H₅⁴⁺ as an irregular planar cluster, lowest π state: a lower bound from the local energy of a combination of Slater functions

An electron moves around these fixed nuclei, with positions (x, y, z) in bohr:
  1: charge 1 at (−1.7, 3.1, 0)
  2: charge 1 at (−0.7, −0.4, 0)
  3: charge 1 at (−3.2, −2.2, 0)
  4: charge 1 at (2.7, 2.1, 0)
  5: charge 1 at (2.8, −2.7, 0)
E is the lowest level that is odd in z. In atomic units, without the constant repulsion between the nuclei, H = −∇²/2 + V, where V is the sum over the nuclei of −(charge)/(distance from the nucleus). The lowest such state is χ = z times a positive function, as it has no nodes beyond those that its symmetry forces. Since ∇²χ = 0, ∇²(χf) = χΔf, where Δf = ∇²f + 2∇χ·∇f/χ.
A variational calculation with many Gaussians gives E ≈ −1.0094 (computed). The task is to prove a lower bound without a basis set.

Terms that are alike share a coefficient, and are written as sums:
  Σ is over all the nuclei
  Σ_A is over nucleus 1
  Σ_B is over nucleus 2
  Σ_C is over nucleus 3
  Σ_L is over the pair (1, 2), 3.6 apart
  Σ_M is over the pair (2, 4), 4.2 apart
  Σ_N is over the pair (2, 5), 4.2 apart
  Σ_O is over the pair (1, 4), 4.5 apart
  Σ_P is over the pair (4, 5), 4.8 apart
Inside a sum, a is the electron's distance from the first nucleus and b from the second. So |∇a| = 1 and Δa = 4/a, and c = ∇a·∇b is the cosine of the angle between the directions to the two nuclei. Also r² = x² + y² + z².

For a positive function P, which may have cusps but no kink across a surface, the local energy of φ = χP is
  W = Hφ/φ = V − ΔP/(2P).
For any state ψ of this symmetry, integration by parts gives ⟨ψ|H − W|ψ⟩ = ∫|∇ψ − ψ∇φ/φ|²/2 ≥ 0, so E ≥ inf W (Barta's inequality). If P is a linear combination of fixed functions, W ≥ a given bound is one linear constraint on the coefficients for each point, so the best bound comes from linear programs, and needs no integrals. Only a few constraints are active. Adding a multiple of f to P changes W at the rate ((V − W)f − Δf/2)/P. The sum of these rates, weighted by the active constraints' Lagrange multipliers, is the rate at which the best bound starts to change, so it gives the coefficient's sign. The exception is an f that outgrows P far away, as a negative coefficient would then make P negative. Limits are for ε → 0⁺. Where W diverges, the constraint is that its leading coefficient is not negative, and the rates are those of that coefficient. The rates use the printed coefficients. Multipliers and optimized values are only computed. The multipliers add up to 1, apart from those where W diverges, and negligible ones are left out. “Proved” means that P > 0 and W ≥ the bound were verified for all configurations by interval arithmetic on boxes, with 1/r as a coordinate far away, and with each pole bounded through its coefficient. Proved bounds are rounded down, and the gaps and their percentages come from the bounds and E as printed.

Far away, W tends to −k²/2 if P falls off as exp(−kr), so the bound can only approach E if k ≤ √(−2E) ≈ 1.42. Start with equal orbitals on all the nuclei, P = Σ(exp(−1.2a)). At a nucleus, W has a pole with coefficient 2.4/P minus the charge. For one nucleus of each kind:
  nucleus 1: P ≈ 1.019, coefficient 1.355
  nucleus 2: P ≈ 1.050, coefficient 1.286
  nucleus 3: P ≈ 1.027, coefficient 1.337
  nucleus 4: P ≈ 1.014, coefficient 1.367
  nucleus 5: P ≈ 1.011, coefficient 1.374
No pole is negative, and E ≥ −1.38 is proved, which leaves a gap of 0.37 to the computed E. W is lowest at (0.3, 1.6, 0), 2.2 from nucleus 2, which is constraint (1).

Each new term comes from a scan of simple ones, with exponents and constants sized from the variational calculation. Every candidate in turn is added, with all the coefficients roughly optimized, and is set aside if that fails or makes them very large. One of the rest is picked by how close its bound comes to the computed E, with a penalty for a long formula. The other candidates shown are sampled afterwards, favouring those that gain, but leaving out any that beat it or nearly tie. Pairs of the candidates shown are tried too, though some may be skipped. A pair is kept only if it looks clearly better than those tried that include the term picked and have no tiny coefficient. The search also tries dropping a term that it added earlier. These tries are reported only when they are adopted.

Round 1. About 200 candidates are tried for a term βf, including these:
  f = Σ_M((b² − a²) exp(−2b)), Δf = Σ_M((8a²/b − 16b − 4a² + 8ac + 4b²) exp(−2b)).
  f = Σ_M(exp(−0.6a − 0.6b)), Δf = Σ_M((−2.4/a − 2.4/b + 0.72(1 + c)) exp(−0.6a − 0.6b)).
  f = Σ_O(exp(−1.2a)/(3 + b)), Δf = Σ_O((−4.8/(a(3 + b)) + 1.44/(3 + b) − 4/(b(3 + b)²) + 2.4c/(3 + b)² + 2/(3 + b)³) exp(−1.2a)).
  f = Σ_M(exp(−0.96a − 0.24b)), Δf = Σ_M((−3.84/a − 0.96/b + 0.0576(17 + 8c)) exp(−0.96a − 0.24b)).
  f = Σ_N(a² exp(−1.2b)), Δf = Σ_N((10 − 4.8a²/b + 1.44a² − 4.8ac) exp(−1.2b)). It outgrows P far away, so β ≥ 0.
  f = Σ_L((a + b)² exp(−0.6a − 0.6b)), Δf = Σ_L((8(a + b)/a − 2.4(a + b)²/a + 8(a + b)/b − 2.4(a + b)²/b + 4(1 + c) − 4.8(1 + c)(a + b) + 0.72(1 + c)(a + b)²) exp(−0.6a − 0.6b)). It outgrows P far away, so β ≥ 0.
  f = x exp(−2√(5 + r²)), Δf = (4r²x/(5 + r²) + 2r²x/((5 + r²)√(5 + r²)) − 14x/√(5 + r²)) exp(−2√(5 + r²)).
With all the coefficients optimized again:
  f | rate at (1) | best β | bound
  Σ_M((b² − a²) exp(−2b)) | 0.62 | 0.026 | −1.36
  Σ_M(exp(−0.6a − 0.6b)) | 0.21 | 0.79 | −1.27
  Σ_O(exp(−1.2a)/(3 + b)) | 0.012 | 0.63 | −1.37
  Σ_M(exp(−0.96a − 0.24b)) | 0.16 | 4.0 | −1.26
  Σ_N(a² exp(−1.2b)) | −0.067 | no gain (meaning under about 1% of what is left to gain)
  Σ_L((a + b)² exp(−0.6a − 0.6b)) | 0.53 | 0.047 | −1.36
  x exp(−2√(5 + r²)) | 0.0097 | 3.4 | −1.35
Keep Σ_M(exp(−0.96a − 0.24b)), so that P = Σ(exp(−1.2a)) + β Σ_M(exp(−0.96a − 0.24b)).
With β = 4, E ≥ −1.26 is proved, which leaves a gap of 0.25.
At the optimum, the active constraint is:
  (1) (−3, 0.6, 0), 2.5 from nucleus 2: multiplier 1

Round 2. About 200 candidates are tried for a term γf, including these:
  f = Σ_A(a² exp(−1.2a)), Δf = Σ_A((10 − 9.6a + 1.44a²) exp(−1.2a)). It outgrows P far away, so γ ≥ 0.
  f = z² exp(−1.2√(5 + r²))/(5 + r²), Δf = (6/(5 + r²) − 10.8z²/((5 + r²)√(5 + r²)) − 18z²/(5 + r²)² + 1.44r²z²/(5 + r²)² + 6r²z²/((5 + r²)²√(5 + r²)) + 8r²z²/(5 + r²)³) exp(−1.2√(5 + r²)).
  f = Σ_L((a − b)² exp(−0.6a − 0.6b)), Δf = Σ_L((8(a − b)/a − 2.4(a − b)²/a − 8(a − b)/b − 2.4(a − b)²/b + 4(1 − c) + 0.72(1 + c)(a − b)²) exp(−0.6a − 0.6b)).
  f = Σ_P((a − b) exp(−1.2a)), Δf = Σ_P((4/a − 4/b − 7.2 + 4.8b/a + 1.44a − 1.44b + 2.4c) exp(−1.2a)).
With all the coefficients optimized again:
  f | rate at (1) | best γ | bound
  Σ_A(a² exp(−1.2a)) | 0.24 | 0.12 | −1.240
  z² exp(−1.2√(5 + r²))/(5 + r²) | −0.011 | −6.2 | −1.221
  Σ_L((a − b)² exp(−0.6a − 0.6b)) | −0.35 | −0.10 | −1.236
  Σ_P((a − b) exp(−1.2a)) | 0.0028 | no gain
Keep z² exp(−1.2√(5 + r²))/(5 + r²), so that P = Σ(exp(−1.2a)) + β Σ_M(exp(−0.96a − 0.24b)) + γz² exp(−1.2√(5 + r²))/(5 + r²).
With γ = −6 and β = 9, E ≥ −1.23 is proved, which leaves a gap of 0.22.
At the optimum, the active constraints are:
  (1) (−3.3, 0.4, 0), 2.6 from nucleus 3: multiplier 0.81
  (2) (0.3, −0.2, 3.4), 3.5 from nucleus 2: multiplier 0.16
  (3) (−2.4, −1.1, 0), 1.4 from nucleus 3: multiplier 0.03

Round 3. About 200 candidates are tried for a term δf, including these:
  f = x exp(−2√(5 + r²)).
  f = exp(−2√(5 + r²)), Δf = (4r²/(5 + r²) + 2r²/((5 + r²)√(5 + r²)) − 10/√(5 + r²)) exp(−2√(5 + r²)).
  f = Σ_O(a exp(−1.2b)), Δf = Σ_O((4/a − 4.8a/b + 1.44a − 2.4c) exp(−1.2b)). It outgrows P far away, so δ ≥ 0.
  f = Σ_B(a exp(−1.2a)), Δf = Σ_B((4/a − 7.2 + 1.44a) exp(−1.2a)). It outgrows P far away, so δ ≥ 0.
With all the coefficients optimized again:
  f | rates at (1), (2), (3) | weighted sum | best δ | bound
  x exp(−2√(5 + r²)) | −0.00018, 0.00027, −0.00015 | −0.00011 | no gain
  exp(−2√(5 + r²)) | −0.00060, −0.00066, −0.00078 | −0.00062 | −61 | −1.191
  Σ_O(a exp(−1.2b)) | −0.0029, −0.0022, −0.0041 | −0.0028 | no gain
  Σ_B(a exp(−1.2a)) | 0.072, 0.16, −0.00046 | 0.084 | 0.75 | −1.179
Keep Σ_B(a exp(−1.2a)), so that P = Σ(exp(−1.2a)) + β Σ_M(exp(−0.96a − 0.24b)) + γz² exp(−1.2√(5 + r²))/(5 + r²) + δ Σ_B(a exp(−1.2a)).
With δ = 0.7, γ = −5 and β = 6, E ≥ −1.184 is proved, which leaves a gap of 0.17.

Round 4. So far k = 1.2. Try other values in P = Σ(exp(−ka)) + β Σ_M(exp(−0.8ka − 0.2kb)) + γz² exp(−k√(5 + r²))/(5 + r²) + δ Σ_B(a exp(−ka)), optimizing the coefficients for each:
  k = 1: −1.166
  k = 1.1: −1.163
  k = 1.2: −1.179
  k = 1.3: −1.214
  k = 1.4: −1.268
Keep k = 1.1, so that P = Σ(exp(−1.1a)) + β Σ_M(exp(−0.88a − 0.22b)) + γz² exp(−1.1√(5 + r²))/(5 + r²) + δ Σ_B(a exp(−1.1a)).
With δ = 0.8, γ = −4.4 and β = 3, E ≥ −1.168 is proved, which leaves a gap of 0.16.
At the optimum, the active constraints are:
  (1) (0.3, 2.6, 0), 2.1 from nucleus 1: multiplier 0.46
  (2) (−2.2, −1.3, 0), 1.3 from nucleus 3: multiplier 0.28
  (3) (0.7, 0.4, 2.5), 3.0 from nucleus 2: multiplier 0.26

Round 5. About 200 candidates are tried for a term ηf, including these:
  f = Σ_M(ab exp(−a − b)), Δf = Σ_M((4a/b + 4b/a − 6a − 6b + 2c + 2ab − 2ac − 2bc + 2abc) exp(−a − b)).
  f = Σ_C(a² exp(−1.1a)), Δf = Σ_C((10 − 8.8a + 1.21a²) exp(−1.1a)). It outgrows P far away, so η ≥ 0.
  f = Σ_B(exp(−2a)), Δf = Σ_B((4 − 8/a) exp(−2a)).
  f = Σ_M(exp(−1.1b)/(10 + a)), Δf = Σ_M((−4.4/(b(10 + a)) + 1.21/(10 + a) − 4/(a(10 + a)²) + 2.2c/(10 + a)² + 2/(10 + a)³) exp(−1.1b)).
  f = Σ_M((a − b)² exp(−0.55a − 0.55b)), Δf = Σ_M((8(a − b)/a − 2.2(a − b)²/a − 8(a − b)/b − 2.2(a − b)²/b + 4(1 − c) + 0.605(1 + c)(a − b)²) exp(−0.55a − 0.55b)).
  f = Σ_N(exp(−0.88a − 0.22b)), Δf = Σ_N((−3.52/a − 0.88/b + 0.0484(17 + 8c)) exp(−0.88a − 0.22b)).
  f = Σ_M(exp(−1.1b)/(3 + a)), Δf = Σ_M((−4.4/(b(3 + a)) + 1.21/(3 + a) − 4/(a(3 + a)²) + 2.2c/(3 + a)² + 2/(3 + a)³) exp(−1.1b)).
With all the coefficients optimized again:
  f | rates at (1), (2), (3) | weighted sum | best η | bound
  Σ_M(ab exp(−a − b)) | 0.022, −0.0036, 0.020 | 0.014 | 1.5 | −1.143
  Σ_C(a² exp(−1.1a)) | −0.051, −0.45, −0.014 | −0.15 | no gain
  Σ_B(exp(−2a)) | −0.0051, −0.018, −0.0091 | −0.0098 | −0.64 | −1.158
  Σ_M(exp(−1.1b)/(10 + a)) | −0.00055, −0.00015, −0.00035 | −0.00039 | no gain
  Σ_M((a − b)² exp(−0.55a − 0.55b)) | −0.22, −0.050, −0.17 | −0.16 | −0.25 | −1.138
  Σ_N(exp(−0.88a − 0.22b)) | −0.013, −0.017, 0.014 | −0.0071 | −0.99 | −1.156
  Σ_M(exp(−1.1b)/(3 + a)) | 0.000087, −0.00039, −0.00047 | −0.00019 | no gain
Keep Σ_M((a − b)² exp(−0.55a − 0.55b)), so that P = Σ(exp(−1.1a)) + β Σ_M(exp(−0.88a − 0.22b)) + γz² exp(−1.1√(5 + r²))/(5 + r²) + δ Σ_B(a exp(−1.1a)) + η Σ_M((a − b)² exp(−0.55a − 0.55b)).
With η = −0.2, δ = 0.7, γ = −3.5 and β = 2.2, E ≥ −1.141 is proved, which leaves a gap of 0.13.

So far, P = Σ(exp(−1.1a)) + 2.2 Σ_M(exp(−0.88a − 0.22b)) − 3.5z² exp(−1.1√(5 + r²))/(5 + r²) + 0.7 Σ_B(a exp(−1.1a)) − 0.2 Σ_M((a − b)² exp(−0.55a − 0.55b))
gives E ≥ −1.141. The gap is 13% of the binding energy, −E.

The search went further. Those steps are left out, as each gained little or was not proved, but they did lead to a better bound. The best one proved is E ≥ −1.132, which leaves a gap of 0.12, and comes from
  P = Σ(exp(−1.1a)) + Σ_M(exp(−0.88a − 0.22b)) − 2z² exp(−1.1√(5 + r²))/(5 + r²) + 0.5 Σ_B(a exp(−1.1a)) − 0.2 Σ_M((a − b)² exp(−0.55a − 0.55b)) + 0.1 Σ_L((a − b) exp(−1.1a)).